Eleven electrons in a three-dimensional parabolic dot

N = 11 electrons have H = Σ½(pᵢ² + rᵢ²) + ΣV(rᵢⱼ) on ℝ³, in oscillator units, with V = 1/r for each of 55 pair distances r. This is Hooke's atom with ω = 1 in atomic units. E is the ground-state energy.

Bounds are rounded outwards (lower ones down, upper ones up), and the constants in the tangent and Onsager bounds in the safe direction. Gaps come from the printed numbers.

Filling shells gives 2 × 1.5 + 6 × 2.5 + 3 × 3.5 = 28.5 for V = 0, of which 27 is internal. Keeping fractions x of the internal kinetic energy and y of the trap leaves 27√(xy).

Tangent: convexity in r² gives 1/r ≥ 3/(2 × 2.8) − r²/(2 × 2.8³). Over 55 pairs that uses 11 × 1/2.8³ ≤ 0.50110 of the trap, so E ≥ 1.5 + 27√0.49890 + 82.5/2.8, at least 50.03.

Pairs: give them 0.2 of the kinetic energy and 0.62 of the trap, as 0.4p²/11 + 0.62r²/22 + 1/r each. Its levels are certified to be at least 0.6316 if even and 0.6426 if odd, and the Young diagram [2⁵,1] allows the most even pairs, (55 − 20)/2 = 17.5. So E ≥ 1.5 + 27√(0.8 × 0.38) + 17.5 × 0.6316 + 37.5 × 0.6426 ≥ 51.53. Giving them everything, as Hall and Post do, yields 50.41.

Onsager: centre a countercharge 11 on the centre of mass, ρ = 0, filling a ball of radius 2.75. Its potential is at least 16.5(1 − ρ²/22.6875)/2.75, and its self-energy is 72.6/2.75. Spreading each electron in a ball of radius 2.75/∛11 costs at most 0.9∛11/2.75. As field energy is positive, ΣV + 0.52893 × ½Σρᵢ² ≥ 1 × (39.600 − 8.007) up to rounding, so E ≥ 1.5 + 27√0.47107 + 31.593, at least 51.62.

From above, average the C(12, 3) determinants of least quanta at internal frequency Ω. By relative quanta q, with 1/r in units of √(Ω/2π):
q | pairs | ⟨1/r⟩ | product
0 | 1739/176 | 2 | 19.761
1 | 2763/88 | 4/3 | 41.864
2 | 75/11 | 7/6 | 7.955
3 | 585/88 | 1 | 6.648
4 | 45/176 | 11/12 | 0.234
The sum is 76.462, so the energy is 1.5 + 13.5(Ω + 1/Ω) + 30.504√Ω, and Ω = 0.64 gives E ≤ 55.64.

Relative to the shift 55.64 − 28.5, the gaps are 21% for the tangent, 15% for pairs and 15% for Onsager, so 51.62 ≤ E ≤ 55.64.

For other N:
N | free | tangent point | tangent bound | radius | Onsager | Ω | upper
5 | 10.5 | 2.4 | 14.94 | 2.4 | 14.85 | 0.75 | 16.17
10 | 25 | 2.7 | 42.98 | 2.7 | 44.13 | 0.65 | 47.67
12 | 32 | 2.85 | 57.40 | 2.8 | 59.49 | 0.63 | 63.99
22 | 69 | 3.25 | 148.56 | 3.2 | 158.98 | 0.55 | 168.61